Choosing moments to bound the energy of a C₁₄H₁₄ non-Kekulé diradical with one hexagon in the extended Hubbard model

The molecule is C₁₄H₁₄, with the SMILES [CH2]c1cc(C(=C)C=C)cc([CH2])c1C=C. Its 14 carbons, numbered in that order, have one π orbital each, and the 14 bonds are 1–2–3–4–5–6, 7–8, 9–10–11, 12–13–14, 2–12, 4–9, 5–7 and 10–12. The Hamiltonian is H = −t Σ hᵢⱼ + U Σ nᵢ↑nᵢ↓ + V Σ (nᵢ − 1)(nⱼ − 1), where hᵢⱼ = Σσ (c†ᵢσ cⱼσ + h.c.) hops along a bond. Here t = 1, U = 3 and V = 0.5 on the bonds, so energies are in units of t.

E₀ is the lowest energy of this finite lattice model with 14 π electrons. Which of 10 families of constraints raise a lower bound on it most?

Bounds are rounded outwards (lower ones down, upper ones up), and in the table of candidates, shares between 1.5% and 2% are rounded down. Unless stated otherwise, gaps and percentages come from the printed numbers.

The Hückel levels are ±2.365, ±1.907, ±1.414, ±1.289, ±0.908, ±0.536 and 0 (twice), so 14 free electrons leave an open shell, with two in the two orbitals at 0, at a total of −16.84. With the interaction, the best determinant found, with Sᶻ = 1, gives E₀ ≤ −9.047, and a matrix-product state of bond dimension 200 gives E₀ ≤ −10.127. Their difference, 1.080, serves as the correlation energy.

A ground state makes the matrix ⟨A†B⟩ positive semidefinite for A, B in any list of operators, and has ⟨A†(Σnᵢ − 14)⟩ = 0, so the least ⟨H⟩ under these conditions is a lower bound. The first list has 1, cᵢσ, nᵢ, nᵢ↑nᵢ↓, cᵢ↑cᵢ↓, the spins Sᵢ and their adjoints. Averaging over spin rotations, particle–hole conjugation and the symmetry (1↔11, 2↔10, 3↔9) leaves 287 unknown moments, and the bound is −16.838, which up to rounding is no better than dropping the interaction. No state has the optimal moments found. They make atom 5 empty, single and double with probabilities p₀ = 0.000, p₁ = 1.000 and p₂ = 0.000, for which Cauchy–Schwarz limits √(⟨h₄₅⟩² + ⟨h₅₆⟩² + ⟨h₅₇⟩²) to √(8p₁)(√p₀ + √p₂) = 0.00, yet they have √(0.740² + 1.659² + 0.828²) = 2.00.

At atom 2 the equations of motion are
  [c₂↑, H] = −c₁↑ − c₃↑ − c₁₂↑ + 3n₂↓c₂↑ + φc₂↑,
  [n₂↓c₂↑, H] = 3n₂↓c₂↑ + φn₂↓c₂↑ − (n₂↓c₁↑ − S⁻₂c₁↓ + c†₁↓c₂↑c₂↓) − (n₂↓c₃↑ − S⁻₂c₃↓ + c†₃↓c₂↑c₂↓) − (n₂↓c₁₂↑ − S⁻₂c₁₂↓ + c†₁₂↓c₂↑c₂↓),
where φ = 0.5(n₁ − 1) + 0.5(n₃ − 1) + 0.5(n₁₂ − 1) is the potential of the other atoms.
They suggest some of these 10 candidates, each taken together with adjoints, spin-rotated images and i ↔ j:
- Hubbard operators: nᵢ↓cᵢ↑ on the 14 atoms
- spin-flip hops: c†ᵢ↑cⱼ↓ on the 14 bonds
- triplet pairs: cᵢ↑cⱼ↑ on the 14 bonds
- spin-dressed electrons: Sᶻᵢcⱼ↑ + S⁻ᵢcⱼ↓ on the 14 bonds
- pair-dressed holes: c†ⱼ↓cᵢ↑cᵢ↓ on the 14 bonds
- exchange operators: Sᵢ·Sⱼ on the 14 bonds
- assisted hops: Σσ (nᵢ,−σ − ½)c†ᵢσ cⱼσ on the 14 bonds
- distant pair dressings: c†ₖ↓cᵢ↑cᵢ↓ on the 19 pairs i, k two bonds apart
- distant hops: c†ᵢσ cₖσ′ on the 19 pairs i, k two bonds apart
- two-site density matrices: ρ ⪰ 0 on the 14 bonds

Each round tries every candidate left. The table gives the share of the remaining gap that it closes, and the best is kept. A row ends when its family is kept. We stop after six rounds. Figures for sets whose bounds aren't printed use unrounded values.

candidate | round 1 | round 2 | round 3 | round 4 | round 5 | round 6
Hubbard operators | 70%
spin-flip hops | 4% | 0% | 1% | 5% | 8% | 3%
triplet pairs | 0% | 0% | 0% | 0% | 9% | 0%
spin-dressed electrons | 0% | 25%
pair-dressed holes | 42% | 4% | 1.6% | 4% | 11% | 7%
exchange operators | 0% | 0% | 0% | 0% | 1.7% | 2%
assisted hops | 39% | 0.3% | 15% | 10%
distant pair dressings | 0% | 16% | 18% | 1% | 1% | 4%
distant hops | 0% | <0.1% | 3% | 7% | 21%
two-site density matrices | 32% | 9% | 35%

round | added | moments | largest block | seconds for the kept set | E₀ ≥ | gap/correlation energy
1 | Hubbard operators | 374 | 22 | 0.2 | −12.150 | 187%
2 | spin-dressed electrons | 673 | 42 | 0.4 | −11.653 | 141%
3 | two-site density matrices | 673 | 42 | 0.4 | −11.112 | 91%
4 | assisted hops | 1285 | 42 | 1.6 | −11.014 | 82%
5 | distant hops | 2344 | 43 | 6.6 | −10.829 | 65%
6 | pair-dressed holes | 2770 | 62 | 14 | −10.777 | 60%

The two-site density matrices work together with the spin-dressed electrons: they raise the bound by 0.177 in round 2, but by 0.541 in round 3. Once the Hubbard operators are in, the gain from pair-dressed holes falls from 2.821 to 0.076. Leaving one family out of the final set multiplies its gap by 1.37 (Hubbard operators), 1.77 (spin-dressed electrons), 1.70 (two-site density matrices), 1.35 (assisted hops), 1.22 (distant hops) and 1.08 (pair-dressed holes).

Here are some uncertified moments of the optima found, beside the symmetry-averaged trial state's. Spin correlations are left out where the energy needn't fix them yet.

moment | round 1 | round 2 | round 6 | trial state
⟨n₁↑n₁↓⟩ | 0.069 | 0.085 | 0.082 | 0.085
⟨n₂↑n₂↓⟩ | 0.175 | 0.183 | 0.177 | 0.174
⟨n₃↑n₃↓⟩ | 0.129 | 0.148 | 0.144 | 0.143
⟨n₄↑n₄↓⟩ | 0.174 | 0.187 | 0.180 | 0.172
⟨n₅↑n₅↓⟩ | 0.167 | 0.178 | 0.170 | 0.161
⟨h₁₂⟩ | 1.204 | 1.113 | 1.096 | 1.109
⟨h₂₃⟩ | 1.041 | 1.058 | 1.043 | 0.985
⟨h₂,₁₂⟩ | 0.932 | 0.965 | 0.952 | 0.923
⟨h₃₄⟩ | 1.150 | 1.157 | 1.149 | 1.131
⟨h₄₅⟩ | 0.795 | 0.785 | 0.745 | 0.669
⟨S₁·S₂⟩ | – | −0.259 | −0.264 | −0.270
⟨S₂·S₃⟩ | – | −0.214 | −0.196 | −0.190
⟨S₂·S₁₂⟩ | – | −0.174 | −0.161 | −0.164
⟨S₃·S₄⟩ | – | −0.233 | −0.234 | −0.246

The mean occupations per one-electron orbital, each rounded on its own, are:

level | round 1 | round 2 | round 6 | trial state
−2.365 | 1.982 | 1.966 | 1.955 | 1.942
−1.907 | 1.972 | 1.958 | 1.944 | 1.921
−1.414 | 1.945 | 1.930 | 1.913 | 1.888
−1.289 | 1.928 | 1.919 | 1.904 | 1.880
−0.908 | 1.859 | 1.870 | 1.858 | 1.827
−0.536 | 1.705 | 1.784 | 1.778 | 1.764
0.000 | 1.000 | 1.000 | 1.000 | 1.000
0.536 | 0.295 | 0.215 | 0.222 | 0.236
0.908 | 0.141 | 0.130 | 0.142 | 0.173
1.289 | 0.072 | 0.081 | 0.096 | 0.120
1.414 | 0.055 | 0.070 | 0.087 | 0.112
1.907 | 0.028 | 0.042 | 0.056 | 0.079
2.365 | 0.018 | 0.034 | 0.045 | 0.058

With the multipliers checked in interval arithmetic, the families kept give −10.777 ≤ E₀ ≤ −10.127. For other values of V, here is the bracket with the first list and Hubbard operators, and the share of it that one more family closes.

V | 0 | 0.375 | 0.75 | 1.5 | 3
E₀ ≤ | −9.337 | −9.915 | −10.574 | −12.270 | −22.058
E₀ ≥ | −10.443 | −11.684 | −13.173 | −17.339 | −29.666
spin-flip hops | 0% | 0% | 0% | 0% | 0.4%
triplet pairs | 0% | 0% | 0% | 0% | 0%
spin-dressed electrons | 57% | 30% | 16% | 9% | 7%
pair-dressed holes | 8% | 5% | 2% | 3% | 7%
exchange operators | 0% | 0% | 0% | 0% | 0%
assisted hops | 0% | 0.2% | 1% | 6% | 10%
distant pair dressings | 3% | 16% | 15% | 12% | 11%
distant hops | 0% | 0% | 0.1% | 1% | 1%
two-site density matrices | 0% | 7% | 10% | 12% | 15%